The ground-state spin of Fe₁₄ as a closed ladder of 7 rungs with crossed diagonals

All 14 sites are Fe³⁺ (s = 5/2). H = Σ J Sᵢ·Sⱼ over 35 bonds (model values, cm⁻¹):
J = 20 on 1–9, 1–14, 2–8, 2–10, 3–9, 3–11, 4–10, 4–12, 5–11, 5–13, 6–12, 6–14, 7–8, 7–13
J = 10 on the path 1–2–…–7, the path 8–9–…–14, 1–7, 1–8, 2–9, 3–10, 4–11, 5–12, 6–13, 7–14, 8–14
Without diagonalizing, which total spin from 0 to 35 has the least energy E(S)? M is the total Sᶻ.

Bounds, including those in the coupled state's steps, are rounded outwards (lower ones down, upper ones up). Differences and the percentage come from the printed bounds.

Lieb–Mattis fails on the loop 1–2–8–1, with its 3 antiferromagnetic bonds. A best collinear state turns 2, 4, 6, 7, 9, 11, 13 down and frustrates 10 bonds, for an energy −3062.5 + 2×750 = −1562.5 and |M| = 0.

S(A) sums the spins on the sites A, and a ⊗ b → c gives the sizes of two spins and of their sum. In a coupled state Sᵢ acts as gᵢS(A) (projection theorem), with g = 1 at first. Joining A to B adds the energy K times the product S(A)·S(B), where K = Σ J gᵢgⱼ over the bonds between them:
  Align S(1,8) to 5: g = 1/2, inner bonds 10×6.25 = 62.5.
  Align S(2,9) to 5: g = 1/2, inner bonds 10×6.25 = 62.5.
  Align S(3,10) to 5: g = 1/2, inner bonds 10×6.25 = 62.5.
  Align S(4,11) to 5: g = 1/2, inner bonds 10×6.25 = 62.5.
  Align S(5,12) to 5: g = 1/2, inner bonds 10×6.25 = 62.5.
  Align S(7,14) to 5: g = 1/2, inner bonds 10×6.25 = 62.5.
  S(7,14) with S₁₃, 5 ⊗ 5/2 → 5/2: product (8.75 − 30 − 8.75)/2 = −15, K = 20×(1/2) + 10×(1/2) = 15, energy −225; g scales by (30 − 15)/8.75 = 12/7 and −5/7.
  S(1,8) with S(7,13,14), 5 ⊗ 5/2 → 5/2: product (8.75 − 30 − 8.75)/2 = −15, K = 2×10×(1/2)×(6/7) + 2×20×(1/2)×(6/7) = 180/7, energy −2700/7; g scales by (30 − 15)/8.75 = 12/7 and −5/7.
  S(1,7,8,13,14) with S(2,9), 5/2 ⊗ 5 → 5/2: product (8.75 − 8.75 − 30)/2 = −15, K = 2×10×(1/2)×(6/7) + 2×20×(1/2)×(6/7) = 180/7, energy −2700/7; g scales by (8.75 − 15)/8.75 = −5/7 and 12/7.
  S(1,2,7,8,9,13,14) with S(3,10), 5/2 ⊗ 5 → 5/2: product (8.75 − 8.75 − 30)/2 = −15, K = 2×10×(1/2)×(6/7) + 2×20×(1/2)×(6/7) = 180/7, energy −2700/7; g scales by (8.75 − 15)/8.75 = −5/7 and 12/7.
  S(1,2,3,7,8,9,10,13,14) with S(4,11), 5/2 ⊗ 5 → 5/2: product (8.75 − 8.75 − 30)/2 = −15, K = 2×10×(1/2)×(6/7) + 2×20×(1/2)×(6/7) = 180/7, energy −2700/7; g scales by (8.75 − 15)/8.75 = −5/7 and 12/7.
  S(1,2,3,4,7…11,13,14) with S₆, 5/2 ⊗ 5/2 → 5: product (30 − 8.75 − 8.75)/2 = 6.25, K = 10×(3750/16807) + 10×(−3125/16807) + 20×(3750/16807) < 4.835, energy < 30.22; g scales by 1/2 and 1/2.
  S(1,2,3,4,6…11,13,14) with S(5,12), 5 ⊗ 5 → 0: product (0 − 30 − 30)/2 = −30, K = 2×10×(3/7)×(1/2) + 2×20×(3/7)×(1/2) + 10×(1/2)×(1/2) + 20×(1/2)×(1/2) + 20×(−3125/33614)×(1/2) + 10×(−3125/33614)×(1/2) > 18.9626, energy < −568.87.
So min E ≤ 6×62.5 − 225 − 4×2700/7 + 30.22 − 568.87 < −1931.5, with S = 0. A matrix-product state certifies E(0) ≤ −2192.5. Any sector with a lower bound above that is out.

Split H − 120M into solvable pieces and their symmetry images, whose minima add up to a lower bound. M′ is a piece's own M:
  −10 S₁·S₈ is least at 5/2 ⊗ 5/2 → 5: 10×(−6.25) = −62.5; likewise S₂·S₉, S₃·S₁₀, S₄·S₁₁, S₅·S₁₂, S₆·S₁₃ and S₇·S₁₄
  10 S₁·S₉ − 20M′ is least at 5/2 ⊗ 5/2 → 1: 10×(−7.75) − 20×1 = −97.5 [14 images]
  5 S(1,2,8,9)² − 40M′ is least at spin 3: 5×12 − 40×3 = −60 [7 images]
Bonds in several pieces get their full J: 2×10 − 10 = 10 on 1–8; 2×10 = 20 on 1–9 (and bonds equivalent by symmetry). The pieces' fields total 2×40 + 2×20 = 120 on every site. Subtract the squares' s(s+1) terms, 1225. The sum is −7×62.5 − 14×97.5 − 7×60 − 1225 = −3447.5, so at M = S, E(S) ≥ −3447.5 + 120S. That reaches −2192.5 at S ≈ 10.46, and excludes S ≥ 11.

A moment bound minimizes ⟨H⟩ requiring only ⟨O†O⟩ ≥ 0 for spin polynomials O of a given degree (at degree 3, scalars and vectors on connected sites), and that S² acts as S(S+1) in the moments used. Optimality adds two facts about a sector's lowest state: ⟨[H, Sᵢ·Sⱼ×Sₖ]⟩ = 0, and ⟨[O, [H, O]]⟩ ≥ 0 for O = Σ c Sᵢ·Sⱼ. Certified bounds on E(S) (costs are for S = 0), with a dash where one wasn't run:
S | multiplets | degree 1 (7 moments, <0.1 s) ≥ | degree 2 (194, 0.3 s) ≥ | + optimality (194, 0.4 s) ≥ | + degree 3 (1772, 8 s) ≥ | trial ≤
0 | 5.6×10⁷ | −2698.6 | −2208.2 | −2205.7 | −2194.2 | −2192.5
1 | 1.7×10⁸ | −2690.5 | −2200.6 | −2197.8 | −2186.3 | −2180.2
2 | 2.6×10⁸ | −2674.2 | −2184.8 | – | – | –
3 | 3.4×10⁸ | −2649.7 | −2160.8 | – | – | –
4 | 4.0×10⁸ | −2617.1 | −2128.8 | – | – | –
5 | 4.4×10⁸ | −2576.4 | −2088.5 | – | – | –
6 | 4.5×10⁸ | −2527.5 | −2040.0 | – | – | –
7 | 4.4×10⁸ | −2470.5 | −1983.3 | – | – | –
8 | 4.2×10⁸ | −2405.3 | −1918.1 | – | – | –
9 | 3.8×10⁸ | −2332.0 | −1844.3 | – | – | –
10 | 3.3×10⁸ | −2250.5 | −1761.9 | – | – | –
The spins not listed are already excluded.

Degree 1 removes none; degree 2 removes S = 2 to 10; optimality removes none; degree 3 removes S = 1. E(0) is enclosed to 1.7 cm⁻¹ (0.078% of 2192.5). So the ground state has S = 0, as the collinear state suggests. The lowest level of another spin lies between −2186.3 + 2192.5 = 6.2 and −2180.2 + 2194.2 = 14 cm⁻¹ higher.

Uncertified, symmetrized ⟨Sᵢ·Sⱼ⟩ at S = 0 in the last relaxation (trial state in brackets), for one bond of each symmetry class: −5.65 (−5.67) on 1–2, 5.98 (5.99) on 1–8, −6.50 (−6.49) on 1–9.